Exactly solvable pieces for the spin-1 Heisenberg model on the square-octagon lattice with centred squares, J = (1, −1, 2/3)

Spins 1 sit on the infinite square-octagon lattice with centred squares. Its 2D cell has five sites (A1 to A4, B), and A3(0,−1) is A3 shifted by (0,−1) cells. Each cell's ten bonds form three symmetry classes:
class 1, J₁ = 1: A1–A2, A1–A4, A2–A3, A3–A4 (making squares)
class 2, J₂ = −1: A1–A3(0,−1), A2–A4(1,0) (making dimers)
class 3, J₃ = 2/3: A1–B, A2–B, A3–B, A4–B (spokes, making four-arm stars)
H = Σ J Sᵢ·Sⱼ counts each bond once, with ħ = 1. Bound the ground-state energy per site, e.

Decimal bounds are rounded outwards (lower ones down, upper ones up). Gaps and percentages come from the printed numbers.

Let cₖ be the mean of ⟨S·S⟩ over class k. The classes have 4/5, 2/5 and 4/5 bonds per site, so e = (4/5)c₁ − (2/5)c₂ + (8/15)c₃. An operator inequality on a small piece, averaged over its symmetry copies, constrains c₁, c₂ and c₃ in any state. Minimizing e under such constraints gives a lower bound. A piece's sites are numbered as listed, and a sum of spins shares its letter with its quantum number.

Single bonds allow −2 ≤ c₁, c₂, c₃ ≤ 1, so e ≥ −46/15, with the optimum c = (−2, 1, −2).

Stars.
(a) On the three-arm star {A1, A2, A4, B}, K = S₂+S₃+S₄ and T = S₁+K give S₁·K = (1/2)T(T+1) − (1/2)K(K+1) − 1, with minimum −4 at (K, T) = (3, 2) (next −3 at (2, 1), then −2 at (1, 0)). Its bonds 1–2, 1–3 (class 1) and 1–4 (class 3) give 2c₁ + c₃ ≥ −4, which the last optimum's −6 violates.
(b) On the four-arm star {B, A1, A2, A3, A4}, K = S₂+S₃+S₄+S₅ and T = S₁+K give S₁·K = (1/2)T(T+1) − (1/2)K(K+1) − 1, with minimum −5 at (K, T) = (4, 3) (next −4 at (3, 2), then −3 at (2, 1)). Its four bonds of class 3 give 4c₃ ≥ −5, which the last optimum's −8 violates.
By c₂ ≤ 1, (a) and (b), e = (2/5)(−c₂) + (2/5)(2c₁ + c₃) + (1/30)(4c₃) ≥ −2/5 − 8/5 − 1/6 = −13/6, now at c = (−11/8, 1, −5/4).

Simplices.
(c) On the triangle {A1, A4, B}, T = S₁+S₂+S₃ gives S₁·S₂ + S₁·S₃ + S₂·S₃ = (1/2)T(T+1) − 3, with minimum −3 at T = 0 (next −2 at 1, then 0 at 2). Its bonds 1–2 (class 1) and 1–3, 2–3 (class 3) give c₁ + 2c₃ ≥ −3, which the last optimum's −31/8 violates.
The new optimum also rests on a piece of an earlier kind.
(d) On the two-arm star {A1, A2, A4}, K = S₂+S₃ and T = S₁+K give S₁·K = (1/2)T(T+1) − (1/2)K(K+1) − 1, with minimum −3 at (K, T) = (2, 1) (next −2 at (1, 0), then −1 at (1, 1) and (2, 2)). Its two bonds of class 1 give 2c₁ ≥ −3, which the last optimum's −11/4 satisfies.
By c₂ ≤ 1, (d) and (c), e = (2/5)(−c₂) + (4/15)(2c₁) + (4/15)(c₁ + 2c₃) ≥ −2/5 − 4/5 − 4/5 = −2, now at c = (−3/2, 1, −3/4).

Complete multipartite pieces gain nothing, as c = (−3/2, 1, −3/4) still satisfies all 3 inequalities kept for these pieces, which aren't listed here.

Pieces with weighted inner bonds.
(e) On the braced square {A1, B, A2, A4}, K = S₃+S₄, L = S₂+K and T = S₁+L give 3S₁·L + S₂·K = (3/2)T(T+1) − L(L+1) − (1/2)K(K+1) − 4, with minimum −10 at (K, L, T) = (2, 2, 1) and (2, 3, 2) (next −9 at (2, 1, 0)). Its bonds 1–3, 1–4 (class 1) and 1–2, 2–3, 2–4 (class 3), counted with their weights, give 6c₁ + 5c₃ ≥ −10, which the last optimum's −51/4 violates.
(f) On the square pyramid {B, A1, A3, A2, A4}, K = S₂+S₃, L = S₄+S₅, M = K+L and T = S₁+M give S₁·M + 2K·L = (1/2)T(T+1) + (1/2)M(M+1) − L(L+1) − K(K+1) − 1, with minimum −12 at (K, L, M, T) = (2, 2, 0, 1) and (2, 2, 1, 0) (next −11 at (2, 2, 1, 1)). Its bonds 2–4, 2–5, 3–4, 3–5 (class 1) and 1–2, 1–3, 1–4, 1–5 (class 3), counted with their weights, give 8c₁ + 4c₃ ≥ −12, which the last optimum's −15 violates.
By c₂ ≤ 1, (e) and (f), e = (2/5)(−c₂) + (1/15)(6c₁ + 5c₃) + (1/20)(8c₁ + 4c₃) ≥ −2/5 − 2/3 − 3/5 = −5/3, now at c = (−5/4, 1, −1/2).

Trial states give upper bounds.
Point the spins in a plane, with A1 at 0°, A2 at 165°, A3 at 0°, A4 at 165°, B at 270° in every cell. Then c₁ = cos 165°, c₂ = cos 0° and c₃ = (1/2)cos 90° + (1/2)cos 105°, so e ≤ −1.2417.
Put A2 and A4 down and A1, A3 and B up in every cell. Then 4 of 4, 0 of 2 and 2 of 4 bonds are antiparallel, so c = (−1, 1, 0) and e ≤ −6/5 = −1.2.
On each antiparallel bond, with i up and j down, now apply exp(−2iθ SˣᵢSʸⱼ), and write s = sin θ, u = cos θ. These gates commute, and a partner of spin S shortens a site's mean spin by u^(2S). Summing 2S over a site's partners gives m = 4 (A1, A3, B) and 6 (A2, A4). With g = uᵐ⁻¹, a gated bond's ⟨S·S⟩ is multiplied by gᵢgⱼ + s(gᵢ + gⱼ), and any other's by u^(2S) for each partner that its ends don't share:
  c₁ = −u⁸ − su³ − su⁵
  c₂ = (1/2)u⁸ + (1/2)u¹²
  c₃ = 1/2 − (1/2)u⁸ − (1/2)su³ − (1/2)su⁵
At s = 0.16, c ≈ (−1.2053, 0.8787, −0.1027) and e ≤ −1.3704.
Or isolate the square pyramid {B, A1, A3, A2, A4}, repeated in every cell. Rotation-averaged ground states make all other bonds vanish. On {B, A1, A3, A2, A4}, K = S₂+S₃, L = S₄+S₅, M = K+L and T = S₁+M give (2/3)S₁·M + K·L = (1/3)T(T+1) + (1/6)M(M+1) − (1/2)L(L+1) − (1/2)K(K+1) − 2/3, with minimum −19/3 at (K, L, M, T) = (2, 2, 1, 0). So e ≤ (−19/3)/5 = −19/15 < −1.2666.

Each row keeps the pieces above it, except in the last column. Gaps run from the exact fractions above to the −1.3704 of the gated state, relative to its magnitude.
pieces added | inequalities kept for these pieces (the strongest for each left side) | e ≥ | gap | e ≥ from these and single bonds
single bonds | 6 | −3.0667 | 124% | −3.0667
stars | 9 | −2.1667 | 58% | −2.1667
simplices | 1 | −2.0000 | 46% | −2.2667
complete multipartite pieces | 3 | −2.0000 | 46% | −2.2667
pieces with weighted inner bonds | 33 | −1.6667 | 22% | −1.6667
The last column also rests on:
  4c₁ + 2c₃ ≥ −8, from equal weights on the complete bipartite graph of 2 + 3 sites {A1, A3, A2, A4, B}
  for simplices, e = (8/15)c₁ + (2/5)(−c₂) + (4/15)(c₁ + 2c₃) ≥ −16/15 − 2/5 − 4/5 = −34/15
  for complete multipartite pieces, e = (2/5)(−c₂) + (2/15)c₃ + (1/5)(4c₁ + 2c₃) ≥ −2/5 − 4/15 − 8/5 = −34/15
Of the inequalities kept in all rows together, 39 aren't printed above, as no bound in the table needs them.

So −1.6667 ≤ e ≤ −1.3704. The gated state leaves slack 0.1213 in c₂ ≤ 1, 2.2547 in (e) and 1.9468 in (f). Multiplied by 2/5, 1/15 and 1/20, that is 16%, 51% and 33% of the gap of 0.2963. With e ≤ −1.3704, single bonds and the lettered inequalities force −1.500 ≤ c₁ ≤ −0.379; c₂ ≥ 0.259; −1.250 ≤ c₃ ≤ 0.431.

Varying J₃ alone also uses:
  4c₁ + 8c₃ ≥ −9, from weights 2 (1–2, 1–3, 1–4, 1–5) and 1 (2–4, 2–5, 3–4, 3–5) on the square pyramid {B, A1, A3, A2, A4}
The bound is then a broken line:
J₃ | optimal c | e ≥
0 to 1/2 | (−3/2, 1, 0) | −8/5
1/2 to 2 | (−5/4, 1, −1/2) | −7/5 − (2/5)J₃